Ground-state conditions on ⟨XX + YY⟩ for the spin-1/2 XXZ model in a field on the stacked triangular lattice, J = (1, 0.2), Δ = 0.5, h = 2.5

Spins 1/2 with Pauli matrices X, Y, Z sit on the infinite stacked triangular lattice (identical layers directly above each other). Its 3D cell has one site (A), and A(1,0,0) is A shifted by (1,0,0) cells. Each cell's four bonds form two symmetry classes:
class 1, J₁ = 1: A–A(1,0,0), A–A(0,1,0), A–A(1,−1,0) (in a layer, making sheets)
class 2, J₂ = 0.2: A–A(0,0,1) (between layers, making chains)
H = Σ J (XᵢXⱼ + YᵢYⱼ + Δ ZᵢZⱼ) − h Σ Zᵢ counts each bond once, with Δ = 0.5 and h = 2.5. Bound t₂, the mean of ⟨XX + YY⟩ over the class-2 bonds, from both sides, for every periodic state that has the least energy per site, e.

Bounds and ranges are rounded outwards (lower ends down, upper ends up). Widths and percentages come from the printed numbers.

Let t₁, t₂ be the means of ⟨XX + YY⟩ over each class, z₁, z₂ those of ⟨ZZ⟩ over each class and m that of ⟨Z⟩ over the sites. Then e = 3t₁ + 0.2 t₂ + 1.5 z₁ + 0.1 z₂ − 2.5 m. Averaged over spin rotations about z, a bond has ⟨XX⟩ = ⟨YY⟩ = t/2. A ground state is stationary, ⟨[H, O]⟩ = 0 for any local O. It is also stable, ⟨P†[H, P]⟩ ≥ 0, as no local operator P can lower its energy (Bratteli–Kishimoto–Robinson). Both conditions are linear in the state, so they survive averaging over symmetries.

Call A site 0 and its neighbours A(1,0,0), A(−1,0,0), A(0,1,0), A(0,−1,0), A(1,−1,0), A(−1,1,0), A(0,0,1), A(0,0,−1) sites 1 to 8. Then
  [H, X₀]/2i = −2.5 Y₀ + 0.5 Y₀Z₁ + 0.5 Y₀Z₂ + 0.5 Y₀Z₃ + 0.5 Y₀Z₄ + 0.5 Y₀Z₅ + 0.5 Y₀Z₆ + 0.1 Y₀Z₇ + 0.1 Y₀Z₈ − Z₀Y₁ − Z₀Y₂ − Z₀Y₃ − Z₀Y₄ − Z₀Y₅ − Z₀Y₆ − 0.2 Z₀Y₇ − 0.2 Z₀Y₈
  [H, Y₀]/2i = 2.5 X₀ − 0.5 X₀Z₁ − 0.5 X₀Z₂ − 0.5 X₀Z₃ − 0.5 X₀Z₄ − 0.5 X₀Z₅ − 0.5 X₀Z₆ − 0.1 X₀Z₇ − 0.1 X₀Z₈ + Z₀X₁ + Z₀X₂ + Z₀X₃ + Z₀X₄ + Z₀X₅ + Z₀X₆ + 0.2 Z₀X₇ + 0.2 Z₀X₈
For P = aX₀ + ibY₀, stability reads a²(2.5 m − 3z₁ − 0.2 z₂ − 3t₁ − 0.2 t₂) + 2ab(−2.5 + 3.2 m) + b²(2.5 m − 3z₁ − 0.2 z₂ − 3t₁ − 0.2 t₂) ≥ 0 for all real a and b. In particular a = ±b gives 11.4 m − 6z₁ − 0.4 z₂ − 6t₁ − 0.4 t₂ − 5 ≥ 0 and −1.4 m − 6z₁ − 0.4 z₂ − 6t₁ − 0.4 t₂ + 5 ≥ 0.

Any state bounds e from above. These repeat a unit along the given cell vectors, perhaps with commuting or disjoint gates on top, so that interval arithmetic can evaluate them on the infinite lattice.
optimized unit | repeated by | e ≤
six unentangled spins | (2,−1,0) (1,1,0) (0,0,2) | −2.1734
six spins with 24 commuting gates exp(−iθSᶻSᶻ), one a bond, in local axes | (2,−1,0) (1,1,0) (0,0,2) | −2.3608
one 12-site cluster | (2,0,1) (2,−2,−1) (0,2,−1) | −2.2433
one 11-site cluster joined by two 4-site and one 3-site gate | (2,−1,0) (1,−2,2) (0,2,1) | −2.3136

The matrix ⟨P†Q⟩ over any list of operators is positive semidefinite in every state. A ground state averaged over symmetries keeps its energy, so entries can be equated under translations and 24 point operations, and many vanish or coincide by spin symmetries and time reversal. Optimizing over the remaining entries, or moments, is a semidefinite program, whose dual certificate is verified in interval arithmetic. The list is centred on A, with 1 included, and reach is the sum of an operator's sites' distances from the centre, in bonds. This positivity uses X, Y, Z to reach 2 (105); H's own bond strings to reach 3 (174); other Pauli strings on bonds to reach 2 (84). Stability uses X, Y, Z to reach 2 (105); bond strings to reach 1 (72). The equations come from those short products O of two listed operators whose commutator needs no new moment. Each row minimizes and maximizes t₂, and also e where no trial energy is assumed.
row | constraints | moments | equations | t₂ | width, of the possible 4 | e | seconds for t₂
1 | positivity, and e at most the unentangled state's | 393 | 0 | −1.272 to 1.048 | 58% | ≥ −2.7045 | 3
2 | positivity, and e at most the best trial state's | 393 | 0 | −1.211 to 0.836 | 51% | ≥ −2.7045 | 3
3 | positivity and stationarity, with no trial state | 393 | 0 | −1.415 to 1.415 | 71% | −2.7045 to 4.2236 | 1
4 | row 3, and stability for P on one site | 393 | 0 | −1.309 to 1.233 | 64% | −2.7045 to −0.9765 | 3
5 | row 3, and stability for sums of one-site operators | 483 | 0 | −1.255 to 1.155 | 60% | −2.7045 to −1.0467 | 2
6 | row 5, with bond strings in those sums | 1212 | 40 | −1.247 to 1.152 | 60% | −2.7045 to −1.3165 | 4
7 | row 6 without stationarity | 1212 | 0 | −1.247 to 1.152 | 60% | −2.7045 to −1.3165 | 6
8 | row 6, and e at most the best trial state's | 1212 | 40 | −1.202 to 0.836 | 51% | ≥ −2.7045 | 7
9 | row 8 with longer lists | 2329 | 72 | −1.157 to 0.770 | 48% | ≥ −2.6727 | 22

Row 9 takes X, Y, Z to reach 3 (273); H's own bond strings to reach 4 (246) for positivity and bond strings to reach 2 (126) for stability. The trial energy alone (row 2) leaves a window of 2.047, stability and stationarity alone (row 6) leave 2.399, and together (row 8) they leave 2.038. With no wavefunction at all, the conditions prove e ≤ −1.3165, which is weaker than even the unentangled state.

The rows' certificates aren't printed. Row 9 gives the best lower bound on e, and a trial state the best upper one. So −2.6727 ≤ e ≤ −2.3608, which is 0.1874 to 0.4993 below the unentangled state's −2.1734. Diagonalizing 12 sites with periods (2,0,1) (2,−2,−1) (0,2,−1) gives an uncertified −2.4393.
The result is −1.157 ≤ t₂ ≤ 0.770, from row 9. The unentangled state has −0.857, and the best trial state has −0.807. Row 8 also bounds other symmetry-averaged means:
mean | proved range
t₁ | −0.611 to −0.343
z₁ | −0.330 to 0.169
z₂ | −0.550 to 0.644
XX on A–A(1,0,1) (2 steps apart) | −0.254 to 0.316
XX on A–A(1,1,0) (2 steps apart) | −0.120 to 0.675
XX on A–A(1,1,1) (3 steps apart) | −0.670 to 0.569

At other fields, row 6 needs no trial state to give:
h | t₂ | e | width of e's range, relative to its lower end
1 | −1.374 to 1.251 | −2.3990 to −0.7277 | 70%
1.5 | −1.343 to 1.234 | −2.4700 to −0.8478 | 66%
2 | −1.301 to 1.202 | −2.5718 to −1.0445 | 59%
3 | −1.182 to 1.087 | −2.8667 to −1.6457 | 43%
3.5 | −1.109 to 1.006 | −3.0591 to −2.0263 | 34%
4.5 | −0.938 to 0.799 | −3.5358 to −2.8999 | 18%